7 repelling beads joined by 8 springs

Classical beads a to g move in a plane. Each of the springs ab, ac, bc, cd, de, ef, eg, fg has the energy r²/2, and each of the 21 pairs of beads adds −ln r, r being their distance. Springs can cross. Enclose the lowest energy E₀.

Bounds are rounded outwards (lower ones down, upper ones up), the best c down, and energies in other dimensions up. Unless stated otherwise, gaps come from the printed bounds.

For any w > 0, −ln r ≥ m(w) − wr²/2 with m = (1 + ln w)/2, and equality at w = 1/r². Giving each pair a weight w leaves Σ m(w) plus a quadratic form in the positions, with the matrix Ω = L − L(w), where L is the springs' graph Laplacian and L(w) that of the weights. So Ω ⪰ 0 proves E₀ ≥ Σ m(w).

Equal weights. The degrees are 2, 2, 3, 2, 3, 2, 2, and det(λ − L) = λ(λ − 3)²(λ² − 4λ + 1)(λ² − 6λ + 7). Its lowest nonzero root, 0.2679, must cover the eigenvalue 7w of L(w), so w = 0.03827 (rounded down) and E₀ ≥ −23.77.

Paths. There are 8, 5, 4, 4 pairs at graph distances D = 1, 2, 3, 4. Try w = c/D². By Cauchy–Schwarz a pair's r² is at most D times the sum of r² along a shortest path, so it loads each spring there by c/D, shared equally among such paths. The loads, divided by c, are
cd de: 1 + 3/2 + 4/3 + 4/4 = 4.8333
ac bc ef eg: 1 + 1/2 + 1/3 + 2/4 = 2.3333
ab fg: 1
Loads up to 1 keep Ω ⪰ 0, so c ≈ 0.2069. The unrounded c gives m ≈ −0.2878, −0.9809, −1.3864, −1.6741 and E₀ ≥ −19.45. Testing Ω directly allows c = 0.2594, for −17.08.

Free weights. E is convex in the Gram matrix of the beads, so its minimum in 6 dimensions is easy to find, and its unrounded distances give the best w, here rounded down.
pairs | D | r | w | m | r in 2D
ab fg | 1 | 0.917 | 1.18 | 0.5828 | 0.92
ac bc ef eg | 1 | 1.433 | 0.487 | 0.1403 | 1.43
cd de | 1 | 2.357 | 0.18 | −0.3574 | 2.36
ad bd df dg | 2 | 3.742 | 0.0714 | −0.8197 | 3.74
ce | 2 | 4.713 | 0.045 | −1.0505 | 4.71
ae be cf cg | 3 | 6.088 | 0.0269 | −1.3078 | 6.09
af ag bf bg | 4 | 7.456 | 0.0179 | −1.5115 | 7.43–7.48
Ω has the diagonal 0.199, 0.199, 1.747, 1.354, 1.747, 0.199, 0.199, and exact elimination finds only the positive pivots 0.199, 0.04, 0.358, 0.231, 0.02, 0.009. So E₀ ≥ −14.595. Weights of 14 digits (<0.01 s) give −14.570017, and with the best of 150 descents in 2D,
−14.570017 ≤ E₀ ≤ −14.569959.

Relative to the spring energy, which the virial theorem fixes at 10.5, the gap is 88% with equal weights, 46% with paths, 24% with the best c and 0.00055% with free weights. The relaxed optimum spans 3 dimensions (numerically), with Σx² = 66.3, 0.420, 0.420 along its principal axes. The trial has Σx² = 66.3, 0.841. Of the gap, from unrounded values, under 0.1% is the quadratic form Ω, and the tangents lose over 99.9%, led by the row of af (over 99.9%). The best energies found in 1D (−14.1398) and in 3D (−14.5700) obey the same bound.